# Decoupling the two spins with squares of Cholesky vectors: 6 electrons in 5 orbitals of the acetaldehyde enolate with its H4–C1–C2–O dihedral at 160°

The acetaldehyde enolate (C₂H₃O⁻, SMILES C=C[O-], with its heavy atoms numbered from the left), turned about its C1–C2 bond so that the dihedral H4–C1–C2–O is 160° (from 180°). Bond lengths in Å: C1–C2 1.35; C2–O 1.26. We keep 6 electrons in 5 localized RHF/6-31G* orbitals, and freeze the other 18. Filled in the mean field: 1 = σ(C1–C2), 2 = π(C2–O), 3 = π(C1–C2). Empty: 4 = π*(C1–C2–O), 5 = σ*(C1–C2). The exchange integrals (pq|pq) listed below are rounded up, to keep the repulsion positive.

H = Σ h_pq E_pq + ½ Σ (pq|rs) (E_pq E_rs − δ_qr E_ps), where E_pq = a†_p↑ a_q↑ + a†_p↓ a_q↓. It is defined by these rounded integrals, in millihartree, with h_pq = h_qp and (pq|rs) = (qp|rs) = (rs|pq). Any others are zero.
h11 = −2953, h22 = −2002, h33 = −2047, h44 = −1870, h55 = −1673, h12 = 5, h13 = −8, h14 = −1, h15 = 49, h23 = −124, h24 = 97, h25 = −6, h34 = 95, h35 = 4, h45 = −4
(11|11) = 765, (11|22) = 316, (11|33) = 508, (11|44) = 492, (11|55) = 678, (22|22) = 647, (22|33) = 267, (22|44) = 415, (22|55) = 328, (33|33) = 465, (33|44) = 410, (33|55) = 487, (44|44) = 495, (44|55) = 497, (55|55) = 658
(12|12) = 4, (13|13) = 63, (14|14) = 25, (15|15) = 143, (23|23) = 13, (24|24) = 89, (25|25) = 5, (34|34) = 99, (35|35) = 28, (45|45) = 36
(11|12) = 1, (11|13) = 1, (11|14) = 1, (11|15) = −11, (11|23) = 20, (11|24) = −72, (11|25) = 3, (11|34) = −10, (11|35) = −2, (11|45) = 2, (22|12) = −2, (22|13) = 4, (22|14) = −1, (22|15) = −51, (22|23) = 1, (22|24) = 122, (22|25) = −3, (22|34) = −75, (33|12) = 1, (33|15) = 36, (33|24) = −56, (33|25) = 2, (33|34) = 45, (33|35) = −2, (33|45) = 1, (44|13) = 3, (44|14) = −1, (44|15) = −51, (44|23) = 23, (44|24) = −31, (44|34) = −53, (44|35) = −1, (44|45) = 2, (55|12) = 1, (55|14) = 1, (55|15) = −9, (55|23) = 17, (55|24) = −68, (55|25) = 3, (55|34) = −4, (55|35) = −2, (55|45) = 1
(12|13) = 6, (12|14) = −8, (12|15) = 1, (12|24) = −1, (12|25) = −2, (12|34) = 1, (12|35) = −6, (12|45) = 7, (13|14) = −10, (13|15) = −1, (13|23) = 1, (13|24) = 1, (13|25) = −11, (13|34) = −1, (13|35) = 12, (13|45) = 41, (14|15) = 1, (14|25) = 6, (14|34) = 1, (14|35) = 21, (14|45) = −15, (15|23) = −26, (15|24) = 10, (15|25) = 1, (15|34) = 89, (15|35) = −1, (15|45) = 1, (23|24) = −18, (23|34) = −28, (24|25) = −2, (24|34) = 2, (25|34) = 1, (25|35) = 1, (25|45) = −10, (35|45) = 1

Proved bounds are rounded outwards, and the gaps between them come from the printed numbers. Means, estimates and other approximate numbers below are rounded one at a time, so a list of them can miss its exact total in the last digit, and one that shows as zero may just be small. The bounds and gains that are used to compare choices come from unrounded coefficients, so a proof with rounded ones can differ from them. Choices that are combined are tuned again together, so their gains do not simply add.

The aim is to bound the lowest energy E of 6 electrons from below. Every level has a state with three electrons of each spin. One spin then has 10 states, against 100 for both together. So the plan is to pay for the repulsion between opposite spins with squares, and to solve what is left for each spin exactly.

## A trial state

H is small enough to diagonalize numerically, so we use the ground state and its energy to choose a short trial state, allowing up to seven configurations and 26 determinants in all. For an upper bound, mix these configurations, where |22↑↓0⟩ means a†_1↑ a†_1↓ a†_2↑ a†_2↓ a†_3↑ a†_4↓ acting on the vacuum, and so on:
φ1 = |22200⟩
φ2 = |↑2↑↓↓⟩ − 2|↑2↓↑↓⟩ + |↑2↓↓↑⟩ + |↓2↑↑↓⟩ − 2|↓2↑↓↑⟩ + |↓2↓↑↑⟩
φ3 = |22020⟩
φ4 = |02202⟩
φ5 = |20220⟩
φ6 = |22↑↓0⟩ − |22↓↑0⟩
φ7 = |22002⟩
The determinant |22200⟩ has the energy −2·2953 − 2·2002 − 2·2047 + 765 + 647 + 465 + 4·316 + 4·508 + 4·267 − 2·4 − 2·63 − 2·13 = −7923. By the Slater–Condon rules, the lower triangle of ⟨φi|H + 7923|φj⟩ is
φ1: 0
φ2: 534, 21042
φ3: 99, 288, 836
φ4: 143, 288, 0, 2485
φ5: 89, 0, 13, 0, 1174
φ6: −4, −534, −200, 0, 36, 894
φ7: 28, −246, 36, 63, 0, 2, 1721
Take ψ = 200 φ1 − 5 φ2 − 22 φ3 − 11 φ4 − 14 φ5 − 6 φ6 − 3 φ7. Then ⟨ψ|H + 7923|ψ⟩ = −1555806 and ⟨ψ|ψ⟩ = 41182, so E ≤ −7923 − 1555806/41182 ≤ −7960.7.

## The repulsion between the spins

For one spin, let δn1 be the occupation of orbital 1 less its value in φ1, let T12 = a†_1 a_2 + a†_2 a_1, and so on, and let X_pq be δn_p for p = q and T_pq for p < q. Then
H = −4059 + H↑ + H↓ + C, with C = Σ (pq|rs) X_pq↑ X_rs↓.
Here H↑ has all the terms that act only on up electrons, along with the mean field of the down electrons in φ1, and likewise H↓. Eliminate δn5, since the δn add up to zero, and factorize C by Cholesky's method, each time taking the largest remaining diagonal element among the T that excite φ1. With the vectors rounded, and their weights lowered to keep the rest positive,
C = 141 L1↑ L1↓ + 87 L2↑ L2↓ + 44 L3↑ L3↓ + 27 L4↑ L4↓ + 9 L5↑ L5↓ + 2 L6↑ L6↓ + C′
L1 = T15 − 0.01 δn1 − 0.29 δn2 + 0.31 δn3 − 0.29 δn4 + 0.01 T12 − 0.01 T13 + 0.01 T14 − 0.18 T23 + 0.07 T24 + 0.01 T25 + 0.62 T34 − 0.01 T35 + 0.01 T45
L2 = T24 − 0.04 δn1 + 2.18 δn2 + 0.1 δn3 + 0.45 δn4 − 0.01 T12 + 0.01 T13 − 0.18 T23 − 0.02 T25 − 0.05 T34
L3 = T34 − 0.12 δn1 − 0.81 δn2 + 0.5 δn3 − 0.49 δn4 + 0.04 T15 − 0.29 T23 + 0.01 T24 + 0.02 T35 − 0.02 T45
L4 = T35 + 0.08 δn2 + 0.04 δn4 − 0.21 T12 + 0.43 T13 + 0.75 T14 + 0.01 T15 + 0.04 T25 + 0.04 T45
L5 = T14 − 0.33 δn2 − 0.15 δn3 − 0.25 δn4 − 0.38 T12 − 1.91 T13 − 0.06 T15 + 0.03 T23 − 0.01 T24 + 0.53 T25 + 0.01 T34 + 0.08 T35 − 1.61 T45
L6 = T25 − 0.02 δn1 − 0.13 δn2 − 0.23 δn3 − 0.28 δn4 − 0.98 T13 + 0.17 T14 − 0.06 T15 − 0.09 T23 − 0.13 T24 − 0.19 T35 − T45
Exact elimination shows that the matrix of C′ is positive too, so C′ is a sum of more such terms.

## The plain squares

The square (L↑ + L↓)² shows that L↑ L↓ ≥ −½ L↑² − ½ L↓². Using this for every term cancels the repulsion within each spin too, and leaves each spin the one-electron operator
F = −2126.5 − 275 δn1 + 79 δn2 + 99 δn3 + 392 δn4 + 878 δn5 + 4.5 T12 + 1.5 T13 − 0.5 T14 + 9.5 T15 − 87 T23 + 62.5 T24 − 2.5 T25 + 32.5 T34 − 1.5 T35 + T45
Its lowest eigenvalue, rounded down and checked in exact arithmetic, gives Onsager's bound, E ≥ −4059 − 2·2139.5 = −8338, which is about 377.3 below the upper bound. In φ1, each T_ia from a filled to an empty orbital has ⟨T_ia²⟩ = 1, so these squares have the mean Σ (ia|ia) = 25 + 143 + 89 + 5 + 99 + 28 = 389.

## Squares that nearly vanish

Let A be the anti-Hermitian partner of L, with a†_i a_a − a†_a a_i in place of each such T_ia, and no other terms. Then L + A annihilates φ1. For any w > 0 and any y,
w |L↑ + y A↑ + L↓/4w|² = ½ L↑ L↓ + w |L↑ + y A↑|² + L↓²/16w,
where |B|² = B†B, and the same square with the spins exchanged pays for the other half. The plain square has w = ¼ and y = 0. With y near 1, a larger w lowers φ1 less, but lowers the state that L excites more. Suppose that L has the weight K, and that the state excited by its first T lies Δ above φ1 in F. If nothing else mattered, the best values would be w = √(Δ² + K²)/4K and y = Δ/√(Δ² + K²), and would raise the bound by K + Δ − √(Δ² + K²).

That estimate takes each vector alone, and ignores all other states and terms. The last column is what each really adds to those above it, with every w and y tuned (computed, not proved).

| vector | K | Δ | estimated w | estimated gain | computed gain |
| --- | --- | --- | --- | --- | --- |
| L1 | 141 | 1153 | 2.1 | 132.4 | 154.7 |
| L2 | 87 | 313 | 0.9 | 75.1 | 81.2 |
| L3 | 44 | 293 | 1.7 | 40.7 | 21.4 |
| L4 | 27 | 779 | 7.2 | 26.5 | 33.0 |
| L5 | 9 | 667 | 18.5 | 8.9 | 8.0 |
| L6 | 2 | 799 | 99.9 | 2.0 | 1.6 |

Treat L1, L2, L3, L4 and L5, and keep the plain squares for the rest. Each spin is then left with the matrix F − Σ K (w |L + y A|² + L²/16w − ½ L²). Rounding can spoil the best w and y, so for a proof we tune them three times, with different safety margins, and keep the best rounded set.
Tuning gives (w, y) = (0.56, 0.87) for L1, (w, y) = (0.39, 1.02) for L2, (w, y) = (0.34, 0.71) for L3, (w, y) = (1.49, 1.04) for L4 and (w, y) = (0.41, 1.04) for L5. With one spin's occupations written in a row, the lowest diagonal elements of its matrix are then about
11100: −1987, 11010: −1914, 10110: −1875, 01110: −1559, 11001: −1475, 10101: −1316, 10011: −1444, 01011: −1284
Its lowest eigenvector has a weight of about 0.01 on the mean field, and its lowest eigenvalue is at least −1991. So E ≥ −4059 − 2·1991 = −8041.

The lower bound is at most 80.3 below the upper bound. Evaluating each nonnegative part in ψ shows where that slack lies.

| part | slack |
| --- | --- |
| the squares for L1 | 16.0 |
| the squares for L2 | 19.9 |
| the squares for L3 | 12.6 |
| the squares for L4 | 1.8 |
| the squares for L5 | 3.6 |
| the plain squares for the rest of C | 10.0 |
| each spin's matrix, above its lowest eigenvalue | 16.4 |

We also tried measuring each X in the squares from a new centre, found by a numerical search. It was still not worth treating any other vector. A proof with the new centres raises the bound by only about 11.0, so keep the simpler one.

## Result

So −8041.0 ≤ E ≤ −7960.7 is proved for this Hamiltonian. The window is 80.3 millihartree wide, against the 37.7 by which the upper bound lies below the mean-field determinant. Diagonalizing in floating point gives E ≈ −7962.5, which isn't part of the proof.

# The same method for 6 electrons in 5 orbitals of the acetaldehyde enolate with its H4–C1–C2–O dihedral at 115°

The acetaldehyde enolate (C₂H₃O⁻, SMILES C=C[O-], with its heavy atoms numbered from the left), turned about its C1–C2 bond so that the dihedral H4–C1–C2–O is 115° (from 180°). Bond lengths in Å: C1–C2 1.35; C2–O 1.26. We keep 6 electrons in 5 localized RHF/6-31G* orbitals, and freeze the other 18. Filled in the mean field: 1 = σ(C1–C2), 2 = π(C2–O), 3 = π(C1–C2). Empty: 4 = π*(C1–C2–O), 5 = σ*(C1–C2). The exchange integrals (pq|pq) listed below are rounded up, to keep the repulsion positive.

H = Σ h_pq E_pq + ½ Σ (pq|rs) (E_pq E_rs − δ_qr E_ps), where E_pq = a†_p↑ a_q↑ + a†_p↓ a_q↓. It is defined by these rounded integrals, in millihartree, with h_pq = h_qp and (pq|rs) = (qp|rs) = (rs|pq). Any others are zero.
h11 = −2963, h22 = −2014, h33 = −1968, h44 = −1889, h55 = −1674, h12 = 7, h13 = −25, h14 = −5, h15 = 27, h23 = −86, h24 = 131, h25 = −10, h34 = 54, h35 = 14, h45 = −8
(11|11) = 768, (11|22) = 333, (11|33) = 491, (11|44) = 484, (11|55) = 680, (22|22) = 609, (22|33) = 259, (22|44) = 460, (22|55) = 339, (33|33) = 477, (33|44) = 362, (33|55) = 478, (44|44) = 515, (44|55) = 482, (55|55) = 659
(12|12) = 8, (13|13) = 54, (14|14) = 29, (15|15) = 143, (23|23) = 9, (24|24) = 115, (25|25) = 6, (34|34) = 59, (35|35) = 27, (45|45) = 33
(11|12) = 2, (11|13) = 2, (11|14) = 2, (11|15) = −14, (11|23) = 23, (11|24) = −85, (11|25) = 5, (11|34) = −5, (11|35) = −5, (11|45) = 3, (22|12) = −4, (22|13) = 13, (22|14) = −1, (22|15) = −57, (22|23) = −9, (22|24) = 112, (22|25) = −4, (22|34) = −68, (22|45) = −1, (33|12) = 2, (33|13) = −2, (33|14) = 1, (33|15) = 57, (33|23) = 1, (33|24) = −48, (33|25) = 3, (33|34) = 57, (33|35) = −6, (33|45) = 2, (44|12) = 1, (44|13) = 6, (44|14) = −3, (44|15) = −71, (44|23) = 19, (44|24) = −26, (44|25) = −1, (44|34) = −58, (44|35) = −2, (44|45) = 3, (55|12) = 2, (55|13) = 1, (55|14) = 2, (55|15) = −5, (55|23) = 19, (55|24) = −78, (55|25) = 4, (55|34) = 3, (55|35) = −5, (55|45) = 2
(12|13) = 6, (12|14) = −13, (12|15) = 2, (12|23) = 1, (12|24) = −1, (12|25) = −5, (12|35) = −5, (12|45) = 12, (13|14) = −8, (13|15) = −2, (13|23) = 1, (13|24) = 4, (13|25) = −8, (13|34) = −1, (13|35) = 19, (13|45) = 29, (14|15) = 2, (14|23) = −1, (14|25) = 10, (14|34) = 2, (14|35) = 16, (14|45) = −21, (15|23) = −17, (15|24) = 21, (15|25) = 1, (15|34) = 67, (15|35) = −1, (15|45) = 2, (23|24) = −26, (23|34) = −12, (23|45) = 1, (24|25) = −3, (24|34) = 3, (24|35) = 1, (24|45) = −1, (25|34) = 2, (25|35) = 2, (25|45) = −11, (34|35) = −1, (35|45) = 2

The aim is to bound the lowest energy E of 6 electrons from below. Every level has a state with three electrons of each spin. One spin then has 10 states, against 100 for both together.

## A trial state

H is small enough to diagonalize numerically, so we use the ground state and its energy to choose a short trial state, allowing up to seven configurations and 26 determinants in all. For an upper bound, mix these configurations, where |2↑2↓0⟩ means a†_1↑ a†_1↓ a†_2↑ a†_3↑ a†_3↓ a†_4↓ acting on the vacuum, and so on:
φ1 = |22200⟩
φ2 = |20220⟩
φ3 = |02202⟩
φ4 = |↑2↑↓↓⟩ − 2|↑2↓↑↓⟩ + |↑2↓↓↑⟩ + |↓2↑↑↓⟩ − 2|↓2↑↓↑⟩ + |↓2↓↑↑⟩
φ5 = |22020⟩
φ6 = |2↑2↓0⟩ − |2↓2↑0⟩
φ7 = |↑↓2↑↓⟩ − |↑↓2↓↑⟩ − |↓↑2↑↓⟩ + |↓↑2↓↑⟩
The determinant |22200⟩ has the energy −2·2963 − 2·2014 − 2·1968 + 768 + 609 + 477 + 4·333 + 4·491 + 4·259 − 2·8 − 2·54 − 2·9 = −7846. By the Slater–Condon rules, the lower triangle of ⟨φi|H + 7846|φj⟩ is
φ1: 0
φ2: 115, 1030
φ3: 143, 0, 2499
φ4: 402, 0, 228, 19710
φ5: 59, 9, 0, 228, 810
φ6: 4, −272, 0, 102, 24, 1056
φ7: −62, 6, 6, −288, 0, 62, 6202
Take ψ = 100 φ1 − 12 φ2 − 5 φ3 − 2 φ4 − 6 φ5 − 3 φ6 + φ7. Then ⟨ψ|H + 7846|ψ⟩ = −336491 and ⟨ψ|ψ⟩ = 10275, so E ≤ −7846 − 336491/10275 ≤ −7878.7.

## The repulsion between the spins

For one spin, let δn1 be the occupation of orbital 1 less its value in φ1, let T12 = a†_1 a_2 + a†_2 a_1, and so on, and let X_pq be δn_p for p = q and T_pq for p < q. Then
H = −4020 + H↑ + H↓ + C, with C = Σ (pq|rs) X_pq↑ X_rs↓.
Eliminate δn5, since the δn add up to zero, and factorize C by Cholesky's method, each time taking the largest remaining diagonal element among the T that excite φ1. With the vectors rounded, and their weights lowered to keep the rest positive,
C = 141 L1↑ L1↓ + 111 L2↑ L2↓ + 28 L3↑ L3↓ + 27 L4↑ L4↓ + 18 L5↑ L5↓ + 2 L6↑ L6↓ + C′
L1 = T15 − 0.06 δn1 − 0.36 δn2 + 0.43 δn3 − 0.46 δn4 + 0.01 T12 − 0.01 T13 + 0.01 T14 − 0.12 T23 + 0.15 T24 + 0.01 T25 + 0.47 T34 − 0.01 T35 + 0.01 T45
L2 = T24 − 0.05 δn1 + 1.77 δn2 + 0.19 δn3 + 0.55 δn4 − 0.01 T12 + 0.04 T13 − 0.21 T23 − 0.03 T25 − 0.06 T34 + 0.01 T35 − 0.01 T45
L3 = T14 − 0.09 δn2 − 0.06 δn3 − 0.15 δn4 − 0.45 T12 − 0.28 T13 + 0.02 T15 − 0.03 T23 − 0.01 T24 + 0.34 T25 + 0.05 T34 + 0.55 T35 − 0.72 T45
L4 = T34 − 0.16 δn1 − 1.29 δn2 + 0.98 δn3 − 0.97 δn4 + 0.01 T13 + 0.03 T15 − 0.2 T23 − 0.01 T24 + 0.02 T25 − 0.04 T35 + 0.01 T45
L5 = T35 − 0.01 δn1 + 0.14 δn2 + 0.07 δn3 + 0.16 δn4 + 0.11 T12 + 1.26 T13 + 0.03 T14 + 0.01 T15 + 0.02 T23 + 0.01 T24 − 0.17 T25 + 0.71 T45
L6 = T25 + 0.46 δn1 + 0.18 δn2 − 0.34 δn3 − 0.04 δn4 − 0.2 T12 − 0.63 T13 + 0.26 T14 − 0.28 T15 − 0.04 T23 + 0.12 T24 + 0.06 T34 − 0.05 T35 − 0.96 T45
Exact elimination shows that the matrix of C′ is positive too, so C′ is a sum of more such terms.

## The plain squares

The square (L↑ + L↓)² shows that L↑ L↓ ≥ −½ L↑² − ½ L↓². Using this for every term cancels the repulsion within each spin too, and leaves each spin the one-electron operator
F = −2102.5 − 280 δn1 + 14.5 δn2 + 173 δn3 + 347.5 δn4 + 886 δn5 + 7 T12 − 0.5 T14 + 12 T15 − 57.5 T23 + 64 T24 − 2.5 T25 + 38.5 T34 − 1.5 T35 − 1.5 T45
Its lowest eigenvalue, rounded down and checked in exact arithmetic, gives Onsager's bound, E ≥ −4020 − 2·2118.7 = −8257.4, which is about 378.7 below the upper bound. In φ1, each T_ia from a filled to an empty orbital has ⟨T_ia²⟩ = 1, so these squares have the mean Σ (ia|ia) = 29 + 143 + 115 + 6 + 59 + 27 = 379.

## Squares that nearly vanish

The last column is what each really adds to those above it, with every w and y tuned (computed, not proved).

| vector | K | Δ | estimated w | estimated gain | computed gain |
| --- | --- | --- | --- | --- | --- |
| L1 | 141 | 1166 | 2.1 | 132.5 | 140.3 |
| L2 | 111 | 333 | 0.8 | 93.0 | 83.5 |
| L3 | 28 | 627.5 | 5.6 | 27.4 | 28.0 |
| L4 | 27 | 174.5 | 1.6 | 24.9 | 18.7 |
| L5 | 18 | 713 | 9.9 | 17.8 | 4.9 |
| L6 | 2 | 871.5 | 108.9 | 2.0 | 1.3 |

Treat L1, L2, L3, L4 and L5, and keep the plain squares for the rest.
Tuning gives (w, y) = (0.43, 0.95) for L1, (w, y) = (0.43, 0.85) for L2, (w, y) = (0.65, 1.07) for L3, (w, y) = (0.29, 0.96) for L4 and (w, y) = (0.32, 0.74) for L5. With one spin's occupations written in a row, the lowest diagonal elements of its matrix are then about
11100: −1973, 11010: −1955, 10110: −1857, 01110: −1543, 11001: −1379, 10101: −1243, 10011: −1310, 01011: −1116
Its lowest eigenvector has a weight of about 0.55 on the mean field, and its lowest eigenvalue is at least −1981.4. So E ≥ −4020 − 2·1981.4 = −7982.8.

The lower bound is at most 104.1 below the upper bound.

| part | slack |
| --- | --- |
| the squares for L1 | 27.6 |
| the squares for L2 | 20.0 |
| the squares for L3 | 6.7 |
| the squares for L4 | 9.6 |
| the squares for L5 | 8.2 |
| the plain squares for the rest of C | 8.7 |
| each spin's matrix, above its lowest eigenvalue | 23.2 |
| rounding of the total and of the rows above | 0.1 |

## Recentring

Each spin can now move away from the mean field without paying for the repulsion between the two spins' displacements. To make it pay, measure each X from a new centre x. Then
C = Σ (pq|rs) [(X↑ − x)_pq (X↓ − x)_rs + x_pq (X↑ + X↓ − x)_rs].
Treat the first term as before, with the same A, and give each spin its own linear term and half of the constant. The best centres are the means of the X in the lowest state, or mixture of states, that results.

In the present eigenvector, the largest means are about 0.45 for δn4, −0.60 for T24 and 0.79 for T34. With every vector treated, and the centres tuned to suit, going back to the plain square would lose about 1.6 for L6 (computed, not proved). So treat the same vectors as before. For that choice, a numerical search leads to the centres −0.04 for δn2, −0.13 for δn3, 0.17 for δn4, 0.01 for T14, 0.04 for T15, 0.15 for T23, −0.04 for T24 and 0.09 for T34.
Tuning gives (w, y) = (0.57, 0.9) for L1, (w, y) = (0.49, 0.93) for L2, (w, y) = (0.94, 1.03) for L3, (w, y) = (0.3, 0.64) for L4 and (w, y) = (0.53, 1) for L5. With one spin's occupations written in a row, the lowest diagonal elements of its matrix are then about
11100: −1966, 11010: −1939, 10110: −1880, 01110: −1575, 11001: −1390, 10101: −1257, 10011: −1351, 01011: −1205
Its lowest eigenvector has a weight of about 0.55 on the mean field, and its lowest eigenvalue is at least −1967. So E ≥ −4020 − 2·1967 = −7954.

The lower bound is at most 75.3 below the upper bound.

| part | slack |
| --- | --- |
| the squares for L1 | 18.5 |
| the squares for L2 | 14.1 |
| the squares for L3 | 4.5 |
| the squares for L4 | 12.7 |
| the squares for L5 | 4.7 |
| the plain squares for the rest of C | 10.0 |
| each spin's matrix, above its lowest eigenvalue | 10.8 |

## Result

So −7954.0 ≤ E ≤ −7878.7 is proved for this Hamiltonian. The window is 75.3 millihartree wide, against the 32.7 by which the upper bound lies below the mean-field determinant. Diagonalizing in floating point gives E ≈ −7881.2, which isn't part of the proof.

# The same method for 6 electrons in 5 orbitals of the acetaldehyde enolate with its H4–C1–C2–O dihedral at 95°

The acetaldehyde enolate (C₂H₃O⁻, SMILES C=C[O-], with its heavy atoms numbered from the left), turned about its C1–C2 bond so that the dihedral H4–C1–C2–O is 95° (from 180°). Bond lengths in Å: C1–C2 1.35; C2–O 1.26. We keep 6 electrons in 5 localized RHF/6-31G* orbitals, and freeze the other 18. Filled in the mean field: 1 = σ(C1–C2), 2 = π(C2–O), 3 = p(C1). Empty: 4 = π*(C2–O), 5 = σ*(C1–C2). The exchange integrals (pq|pq) listed below are rounded up, to keep the repulsion positive.

H = Σ h_pq E_pq + ½ Σ (pq|rs) (E_pq E_rs − δ_qr E_ps), where E_pq = a†_p↑ a_q↑ + a†_p↓ a_q↓. It is defined by these rounded integrals, in millihartree, with h_pq = h_qp and (pq|rs) = (qp|rs) = (rs|pq). Any others are zero.
h11 = −2964, h22 = −2015, h33 = −1925, h44 = −1902, h55 = −1675, h12 = 2, h13 = −37, h14 = 2, h15 = 6, h23 = −23, h24 = −154, h25 = −3, h34 = −10, h35 = 17, h45 = −1
(11|11) = 769, (11|22) = 344, (11|33) = 480, (11|44) = 476, (11|55) = 680, (22|22) = 590, (22|33) = 247, (22|44) = 497, (22|55) = 345, (33|33) = 502, (33|44) = 308, (33|55) = 474, (44|44) = 552, (44|55) = 466, (55|55) = 659
(12|12) = 10, (13|13) = 47, (14|14) = 32, (15|15) = 143, (23|23) = 2, (24|24) = 139, (25|25) = 7, (34|34) = 7, (35|35) = 28, (45|45) = 29
(11|12) = 1, (11|13) = 3, (11|15) = −17, (11|23) = 8, (11|24) = 96, (11|25) = 1, (11|35) = −7, (22|12) = −1, (22|13) = 17, (22|14) = −1, (22|15) = −60, (22|23) = −5, (22|24) = −106, (22|25) = −1, (22|34) = 21, (22|35) = −1, (33|12) = 1, (33|13) = −1, (33|15) = 74, (33|23) = 1, (33|24) = 42, (33|25) = 1, (33|34) = −21, (33|35) = −5, (44|12) = −1, (44|13) = 6, (44|14) = −1, (44|15) = −93, (44|23) = 5, (44|24) = 21, (44|34) = 22, (44|35) = −3, (55|13) = 2, (55|15) = −1, (55|23) = 6, (55|24) = 86, (55|25) = 1, (55|34) = −2, (55|35) = −6
(12|13) = 2, (12|14) = 16, (12|15) = 1, (12|23) = 1, (12|25) = −7, (12|34) = 1, (12|35) = −1, (12|45) = −15, (13|14) = 2, (13|15) = −3, (13|24) = −6, (13|25) = −2, (13|34) = 1, (13|35) = 25, (13|45) = −8, (14|23) = 1, (14|25) = −12, (14|34) = 1, (14|35) = −5, (14|45) = −27, (15|23) = −4, (15|24) = −28, (15|34) = −19, (23|24) = 10, (23|25) = −1, (23|34) = 1, (23|45) = −1, (24|25) = 1, (24|34) = 1, (24|35) = −1, (25|34) = −1, (25|35) = 1, (25|45) = 12, (34|45) = −1, (35|45) = −1

The aim is to bound the lowest energy E of 6 electrons from below. Every level has a state with three electrons of each spin. One spin then has 10 states, against 100 for both together.

## A trial state

H is small enough to diagonalize numerically, so we use the ground state and its energy to choose a short trial state, allowing up to seven configurations and 26 determinants in all. For an upper bound, mix these configurations, where |2↑2↓0⟩ means a†_1↑ a†_1↓ a†_2↑ a†_3↑ a†_3↓ a†_4↓ acting on the vacuum, and so on:
φ1 = |22200⟩
φ2 = |20220⟩
φ3 = |02202⟩
φ4 = |2↑2↓0⟩ − |2↓2↑0⟩
φ5 = |↑↑2↓↓⟩ − 2|↑↓2↑↓⟩ + |↑↓2↓↑⟩ + |↓↑2↑↓⟩ − 2|↓↑2↓↑⟩ + |↓↓2↑↑⟩
φ6 = |↑2↑↓↓⟩ − 2|↑2↓↑↓⟩ + |↑2↓↓↑⟩ + |↓2↑↑↓⟩ − 2|↓2↑↓↑⟩ + |↓2↓↑↑⟩
φ7 = |02220⟩
The determinant |22200⟩ has the energy −2·2964 − 2·2015 − 2·1925 + 769 + 590 + 502 + 4·344 + 4·480 + 4·247 − 2·10 − 2·47 − 2·2 = −7781. By the Slater–Condon rules, the lower triangle of ⟨φi|H + 7781|φj⟩ is
φ1: 0
φ2: 139, 906
φ3: 143, 0, 2492
φ4: −2, 252, 0, 1036
φ5: −168, −78, −78, −204, 20886
φ6: −114, 0, −66, 24, 150, 18240
φ7: 32, 10, 29, −32, 90, 48, 1653
Take ψ = 200 φ1 − 32 φ2 − 11 φ3 + 8 φ4 + 2 φ5 + φ6 − 3 φ7. Then ⟨ψ|H + 7781|ψ⟩ = −1336657 and ⟨ψ|ψ⟩ = 41342, so E ≤ −7781 − 1336657/41342 ≤ −7813.3.

## The repulsion between the spins

For one spin, let δn1 be the occupation of orbital 1 less its value in φ1, let T12 = a†_1 a_2 + a†_2 a_1, and so on, and let X_pq be δn_p for p = q and T_pq for p < q. Then
H = −4003 + H↑ + H↓ + C, with C = Σ (pq|rs) X_pq↑ X_rs↓.
Eliminate δn5, since the δn add up to zero, and factorize C by Cholesky's method, each time taking the largest remaining diagonal element among the T that excite φ1. With the vectors rounded, and their weights lowered to keep the rest positive,
C = 141 L1↑ L1↓ + 132 L2↑ L2↓ + 31 L3↑ L3↓ + 27 L4↑ L4↓ + 4 L5↑ L5↓ + 2 L6↑ L6↓ + C′
L1 = T15 − 0.11 δn1 − 0.41 δn2 + 0.52 δn3 − 0.64 δn4 + 0.01 T12 − 0.02 T13 − 0.03 T23 − 0.2 T24 − 0.13 T34
L2 = T24 + 0.05 δn1 − 1.53 δn2 − 0.22 δn3 − 0.62 δn4 − 0.05 T13 + 0.07 T23 + 0.01 T25 − 0.02 T34 − 0.01 T35
L3 = T14 − 0.03 δn2 − 0.03 δn4 + 0.5 T12 + 0.06 T13 + 0.03 T23 − 0.38 T25 + 0.03 T34 − 0.16 T35 − 0.84 T45
L4 = T35 − 0.03 δn1 + 0.1 δn2 + 0.03 δn3 + 0.07 δn4 + 0.05 T12 + 0.93 T13 + 0.01 T23 + 0.01 T24 − 0.03 T25 − 0.19 T45
L5 = T34 + 0.03 δn1 + 2.53 δn2 − 2.22 δn3 + 2.35 δn4 + 0.16 T12 + 0.1 T13 + 0.02 T14 − 0.15 T15 + 0.13 T23 − 0.01 T24 − 0.14 T25 + 0.03 T35 − 0.05 T45
L6 = T25 − 0.03 δn1 + 0.48 δn2 − 0.39 δn3 + 0.35 δn4 − 0.41 T12 − 0.17 T13 − 0.09 T14 − 0.03 T15 − 0.27 T23 − 0.13 T24 − 0.03 T34 − 0.02 T35 + 0.8 T45
Exact elimination shows that the matrix of C′ is positive too, so C′ is a sum of more such terms.

## The plain squares

The square (L↑ + L↓)² shows that L↑ L↓ ≥ −½ L↑² − ½ L↓². Using this for every term cancels the repulsion within each spin too, and leaves each spin the one-electron operator
F = −2067 − 278.5 δn1 − 27 δn2 + 240 δn3 + 280.5 δn4 + 890 δn5 + 4 T12 − T13 + 13.5 T15 − 15 T23 − 62 T24 − 1.5 T25 − 16 T34 − T35 − 1.5 T45
Its lowest eigenvalue, rounded down and checked in exact arithmetic, gives Onsager's bound, E ≥ −4003 − 2·2082.3 = −8167.6, which is about 354.3 below the upper bound. In φ1, each T_ia from a filled to an empty orbital has ⟨T_ia²⟩ = 1, so these squares have the mean Σ (ia|ia) = 32 + 143 + 139 + 7 + 7 + 28 = 356.

## Squares that nearly vanish

The last column is what each really adds to those above it, with every w and y tuned (computed, not proved).

| vector | K | Δ | estimated w | estimated gain | computed gain |
| --- | --- | --- | --- | --- | --- |
| L1 | 141 | 1168.5 | 2.1 | 132.5 | 113.8 |
| L2 | 132 | 307.5 | 0.6 | 104.9 | 55.4 |
| L3 | 31 | 559 | 4.5 | 30.1 | 7.7 |
| L4 | 27 | 650 | 6.0 | 26.4 | 0.9 |
| L5 | 4 | 40.5 | 2.5 | 3.8 | 1.0 |
| L6 | 2 | 917 | 114.6 | 2.0 | 1.1 |

Treat L1, L2 and L3, and keep the plain squares for the rest.
Tuning gives (w, y) = (0.34, 1.01) for L1, (w, y) = (0.34, 0.86) for L2 and (w, y) = (0.33, 1.12) for L3. With one spin's occupations written in a row, the lowest diagonal elements of its matrix are then about
11100: −1968, 11010: −1989, 10110: −1838, 01110: −1546, 11001: −1367, 10101: −1154, 10011: −1244, 01011: −1052
Its lowest eigenvector has a weight of about 0.15 on the mean field, and its lowest eigenvalue is at least −1993.8. So E ≥ −4003 − 2·1993.8 = −7990.6.

The lower bound is at most 177.3 below the upper bound.

| part | slack |
| --- | --- |
| the squares for L1 | 38.0 |
| the squares for L2 | 24.7 |
| the squares for L3 | 13.0 |
| the plain squares for the rest of C | 40.3 |
| each spin's matrix, above its lowest eigenvalue | 61.4 |
| rounding of the total and of the rows above | −0.1 |

## Recentring

Each spin can now move away from the mean field without paying for the repulsion between the two spins' displacements. To make it pay, measure each X from a new centre x.

In the present eigenvector, the largest means are about −0.85 for δn3, 0.85 for δn4 and 0.72 for T34. With every vector treated, and the centres tuned to suit, going back to the plain square would lose about 18.0 for L4, 1.0 for L5 and 1.5 for L6 (computed, not proved). So treat L4 too. For that choice, a numerical search leads to the centres −0.04 for δn2, −0.14 for δn3, 0.18 for δn4, 0.08 for T15, 0.15 for T23, 0.05 for T24, 0.01 for T25 and −0.02 for T34.
Tuning gives (w, y) = (0.61, 1) for L1, (w, y) = (0.53, 0.91) for L2, (w, y) = (0.69, 1.01) for L3 and (w, y) = (0.63, 0.95) for L4. With one spin's occupations written in a row, the lowest diagonal elements of its matrix are then about
11100: −1939, 11010: −1936, 10110: −1918, 01110: −1563, 11001: −1382, 10101: −1235, 10011: −1376, 01011: −1229
Its lowest eigenvector has a weight of about 0.38 on the mean field, and its lowest eigenvalue is at least −1940.9. So E ≥ −4003 − 2·1940.9 = −7884.8.

The lower bound is at most 71.5 below the upper bound.

| part | slack |
| --- | --- |
| the squares for L1 | 18.3 |
| the squares for L2 | 10.0 |
| the squares for L3 | 6.1 |
| the squares for L4 | 5.6 |
| the plain squares for the rest of C | 22.1 |
| each spin's matrix, above its lowest eigenvalue | 9.4 |

## Result

So −7884.8 ≤ E ≤ −7813.3 is proved for this Hamiltonian. The window is 71.5 millihartree wide, against the 32.3 by which the upper bound lies below the mean-field determinant. Diagonalizing in floating point gives E ≈ −7814.5, which isn't part of the proof.